Bounds on the charge gap of sesquifulvalene in the Pariser–Parr–Pople model

The molecule is C₁₂H₁₀, with the SMILES C1=CC=CC(=C2C=CC=C2)C=C1. Its 12 carbons, numbered in that order, have one π orbital each, and the 13 bonds are 1–2–…–10, 11–12, 1–12, 5–11 and 6–10. The Hamiltonian is H = −t Σ hᵢⱼ + U Σ nᵢ↑nᵢ↓ + Σ Vᵢⱼ(nᵢ − 1)(nⱼ − 1), where hᵢⱼ = Σσ (c†ᵢσ cⱼσ + h.c.) hops along a bond. Here t = 2.4 eV and U = 8 eV. The geometry is idealized as flat, with bonds of 1.4 Å, regular rings and radial bonds from the rings; 4–5–6–7 is trans. The last sum has each pair of atoms once. At r Å apart, Vᵢⱼ is the screened form U/(2√(1 + 0.6117r²)) rounded to 0.01 eV, which at the shortest distances gives 2.70 eV at 1.40 Å, 1.97 eV at 2.265 Å and 1.90 eV at 2.37 Å.

E(N) is the lowest energy of this finite lattice model with N π electrons and any spin. We bound Δ = E(13) + E(11) − 2E(12), the model's ionization energy less its electron affinity.

Bounds are rounded outwards (lower ones down, upper ones up). Differences and percentages come from the printed numbers.

The Hückel levels are −5.4805, −4.5432, −3.2485, −2.9928, −1.4833, −1.3685, 1.0681, 1.1354, 3.5167, 3.8833, 4.3247 and 5.1886 eV, so 12 free electrons close a shell below a gap of 2.4366 eV. Atom by atom, the frontier orbitals are (0.23, 0.23, −0.10, −0.28, −0.06, 0.53, 0.18, −0.43, −0.43, 0.18, −0.28, −0.10) at −1.3685 eV and (0.42, −0.42, −0.23, 0.52, 0, 0, 0, 0, 0, 0, −0.52, 0.23) at 1.0681 eV. The interaction alone is least for occupations such as 111111111110, 111111111111 and 211111111111, with 11, 12 and 13 electrons.

energy | N = 11 | N = 12 | N = 13 | second difference
free electrons | −36.8651 | −38.2336 | −37.1655 | 2.4366
least interaction energy | 0 | 0 | 8 | 8
best determinant found (upper bounds) | −23.779 | −21.123 | −16.017 | 2.450
Lanczos vector (upper bounds) | −25.912 | −23.620 | −18.135 | 3.193

The Lanczos vectors have spins 1/2, 0 and 1/2. To prove Δ > 0, lower bounds on E(11) and E(13) must add up to more than 2×(−23.620) = −47.240 eV. For each N we minimize ⟨H⟩ over moments for which ⟨A†B⟩ is a positive semidefinite matrix and ⟨A†(Σnᵢ − N)⟩ = 0, averaging over the symmetry (1↔2, 3↔12, 4↔11, 7↔10, 8↔9), and verify the dual solution in interval arithmetic. For N = 11 and 13 every multiplet has a member with total Sᶻ = ½, so that is fixed too. Rung 0 draws A and B from 1, cᵢσ, nᵢ, nᵢ↑nᵢ↓, cᵢ↑cᵢ↓ and the spins Sᵢ, and each later rung adds a family, all together with adjoints, spin-rotated images and i ↔ j.

rung | added | most moments | seconds | E(11) ≥ | E(12) ≥ | E(13) ≥ | Δ ≥ | Δ ≤
0 | – | 474 | 0.7 | −37.454 | −36.880 | −29.709 | −19.923 | 29.713
1 | nᵢ↓cᵢ↑ on the 12 atoms | 680 | 0.9 | −29.383 | −27.131 | −21.613 | −3.756 | 10.215
2 | c†ᵢσ cⱼσ′ and cᵢσ cⱼσ′ on the 13 bonds | 1986 | 15 | −28.315 | −26.143 | −20.553 | −1.628 | 8.239
3 | Sᶻᵢcⱼ↑ + S⁻ᵢcⱼ↓ on the 13 bonds | 2764 | 28 | −27.346 | −25.022 | −19.586 | 0.308 | 5.997
4 | nᵢcⱼ↑ on the 13 bonds | 4068 | 84 | −27.137 | −24.807 | −19.374 | 0.729 | 5.567

Rung 3 is the first to prove Δ > 0. By the last, 12 electrons are favoured over both 11 and 13 for every chemical potential between −23.620 + 27.137 = 3.517 and −19.374 + 23.620 = 4.246 eV. The last brackets on the three energies are 1.225, 1.187 and 1.239 eV wide, which makes that on Δ 4.838 eV wide, or 152% of the trial states' |Δ|.

Rung 3 gives these bounds when it is told less about the sector.

rung 3 with | E(11) ≥ | E(12) ≥ | E(13) ≥ | Δ ≥ | Δ ≤
no condition on Sᶻ | −27.483 | −25.022 | −19.734 | 0.023 | 5.997
only ⟨Σnᵢ⟩ = N | −27.483 | −25.022 | −19.734 | 0.023 | 5.997

These are some of the last rung's uncertified moments, with the symmetry-averaged trial states' in brackets.

moment | N = 11 | N = 12 | N = 13
⟨n₁⟩ | 0.893 (0.890) | 0.971 (0.966) | 1.066 (1.067)
⟨n₃⟩ | 0.898 (0.884) | 0.973 (0.966) | 1.057 (1.002)
⟨n₄⟩ | 0.901 (0.898) | 0.960 (0.946) | 1.053 (1.089)
⟨n₅⟩ | 0.908 (0.872) | 0.956 (0.936) | 1.020 (0.947)
⟨n₆⟩ | 0.967 (1.072) | 1.048 (1.053) | 1.111 (1.152)
⟨n₇⟩ | 0.936 (0.880) | 1.054 (1.079) | 1.128 (1.143)
⟨n₈⟩ | 0.935 (0.977) | 1.040 (1.049) | 1.131 (1.149)
Σ⟨nᵢ↑nᵢ↓⟩ | 1.406 (1.623) | 1.847 (2.049) | 2.425 (2.637)

For the plain Hubbard model on the same graph, in units of t, rung 2 gives:

model | E(11) | E(12) | E(13) | Δ ≥ | trial Δ | Δ ≤
Hubbard, U = 1t | [−13.318, −13.042] | [−13.243, −13.060] | [−12.456, −12.178] | 0.346 | 0.900 | 1.266
Hubbard, U = 2t | [−11.857, −11.139] | [−11.232, −10.574] | [−9.971, −9.259] | −0.680 | 0.750 | 2.066
Hubbard, U = 4t | [−9.825, −8.435] | [−8.529, −7.049] | [−5.912, −4.526] | −1.639 | 1.137 | 4.097